Local-energy lower bounds in the M = 0⁺ sector of charges −1, −1, +1 with masses 2, 1, 1 in a plane

Particles 1, 2 and 3 have charges −1, −1, +1 and masses 2, 1, 1, and move in a continuous plane, with 1/r potentials. With ħ = 1,
H = p₁²/4 + p₂²/2 + p₃²/2 − 1/r₁ − 1/r₂ + 1/r₁₂,
where r₁ and r₂ are measured from particle 3 and p₃ = −p₁ − p₂.
The M = 0⁺ sector has angular momentum 0 and even parity under reflection. Its continuum starts at E∞ = −4/3, the 1s energy of the pair (1, 3), whose reduced mass is 2/3. Bound the bottom E₁ of its spectrum from below without knowing any higher level, with gaps relative to |E∞|.

Bounds and the final range are rounded outwards (lower ends down, upper ends up). Gaps come from the printed numbers.

Barta's inequality. Take φ = exp(−S), which needn't be normalizable. Writing ψ = φf gives ⟨H⟩ = ∫ |φ|² Σᵢ|∇ᵢf|²/(2mᵢ) + ⟨Hφ/φ⟩, so E₁ is at least the infimum of the local energy Hφ/φ = V + Σᵢ(ΔᵢS − |∇ᵢS|²)/(2mᵢ). The poles of the potential V cancel if S's slope in each distance is exactly that pair's reduced mass times its attraction, divided by ½ (in a plane), here (2/3) × 1/0.5, 0.5 × 1/0.5 and −(2/3) × 1/0.5. That gives S₀ = (4/3)r₁ + r₂ − (4/3)r₁₂ and, with θᵢ the angle at particle i,
Hφ/φ = −11/3 + (8/9) cos θ₁ + (4/3) cos θ₂ − (4/3) cos θ₃.
This is least on a straight line, since a stationary triangle would need all three cosines' coefficients to share a strict sign. With particle 1, 2 or 3 in the middle it is −41/9, −49/9 or −1/9, so E₁ ≥ −49/9. Dropping the repulsion and p₃² gives −6, which is worse. From above, 126 Hylleraas terms give E₁ ≤ −1.3698.

Cubic corrections. Take S = S₀ + P/(ℓ² + r₁² + r₂²) with ℓ = 2, where the cubic P leaves those slopes unchanged wherever two particles meet. Hφ/φ is concave in P, so the best P solves a convex problem. Its terms were dropped one at a time, always the one least missed on a sample of triangles. The table admits them in the reverse order, and gives the best bound so far:
term added | E₁ ≥ | gap/|E∞|
r₁₂² | −49/9 | 3.1
r₁(r₂² − r₁₂²) | −4.57 | 2.4
r₂(r₁² − r₁₂²) | −3.66 | 1.7
r₁₂³ | −3.53 | 1.6
r₂³ | −3.41 | 1.5
r₁³ | −3.4 | 1.5
[r₁r₂(r₁ + r₂ − r₁₂) + r₁₂(r₁² + r₂²)/2] | −3.12 | 1.3
r₂² | −3.03 | 1.2
r₁² | −2.99 | 1.2
r₁₂(r₁² − r₂²) | −2.99 | 1.2
With all the terms, ℓ = 0.3 gives −3.82, ℓ = 0.6 gives −3.37 and ℓ = 5 gives −3.87.

Certificates. Clearing denominators turns Hφ/φ − E into a polynomial of degree 11, and its Bernstein coefficients are checked to be nonnegative on boxes of size and shape that cover all triangles, however large. With P's coefficients rounded, which can cost a little,
P = 1.3r₁₂² − 0.85r₁(r₂² − r₁₂²) proves E₁ ≥ −4.57;
P = 2.5r₁₂² − 0.63r₁(r₂² − r₁₂²) − 0.46r₂(r₁² − r₁₂²) proves E₁ ≥ −3.68;
P = 0.566r₂² + 3.06r₁₂² − 1.07r₁³ − 1.16r₂³ − 1.12r₁₂³ − 1.6r₁(r₂² − r₁₂²) − 1.48r₂(r₁² − r₁₂²) + 1.91[r₁r₂(r₁ + r₂ − r₁₂) + r₁₂(r₁² + r₂²)/2] proves E₁ ≥ −3.04. On a few triangles, the local energy of S₀ compares as follows with that for the last P, whose three parts use the unrounded slopes:
r₁, r₂, r₁₂ | Hφ/φ for S₀ | S's three slopes | V | terms linear in S | quadratic term | Hφ/φ
0.7, 1.4, 0.7 | −4.6 | 1.25, 0.486, −0.159 | −0.71 | 1.74 | −2.05 | −1.02
0.7, 1.4, 1.4 | −2.6 | 1.24, 0.509, 0.432 | −1.4 | 1.2 | −2.0 | −2.2
0.7, 3.5, 2.8 | −4.6 | 1.30, −0.368, 0.671 | −1.357 | 1.293 | −0.576 | −0.640
0.7, 3.5, 4.2 | −0.1 | 1.57, −0.149, 0.270 | −1.5 | 1.6 | −2.3 | −2.2
1.4, 0.7, 0.7 | −5.4 | 0.725, 1.02, −0.141 | −0.7 | 2.2 | −2.3 | −0.8
2.8, 3.5, 0.7 | −4.6 | 1.15, 0.310, −0.643 | 0.8 | 0.1 | −1.9 | −1.0
3.5, 1.4, 2.8 | −4.1 | 0.0499, 0.911, 0.752 | −0.64 | 0.76 | −1.09 | −0.97
4.2, 5.6, 7 | −2.1 | 0.962, −0.125, 0.368 | −0.27 | −0.26 | −0.88 | −1.41

What holds the cubic bound down at ℓ = 2. The dual optimum (uncertified) is a distribution over the triangles where Hφ/φ is least. Each row merges nearby triangles and shows the heaviest:
weight | r₁, r₂, r₁₂
43% | 0.406, 0.406, ≈ 0 (flat)
34% | 1.29, 1.46, 2.50
7% | infinitely large, as 1.00 : ≈ 0 : 1.00 (flat)
6% | infinitely large, as ≈ 0 : 1.00 : 1.00 (flat)
6% | infinitely large, as 1.00 : 1.00 : ≈ 0 (flat)
3% | 1.35, ≈ 0, 1.35 (flat)
1% | all others

Higher degrees. Take S = S₀ + P/(ℓ² + r₁² + r₂²)ⁿ, with P of degree 2n + 1 and ℓ from a coarse scan:
n | coefficients | ℓ | E₁ ≥ | gap/|E∞| | seconds
1 | 10 | 2 | −2.99 | 1.2 | 0.9
2 | 40 | 2 | −1.648 | 0.21 | 4
3 | 98 | 1 | −1.432 | 0.047 | 30
So −1.432 ≤ E₁ ≤ −1.3698. The binding energy lies between 0.0364 and 0.0987.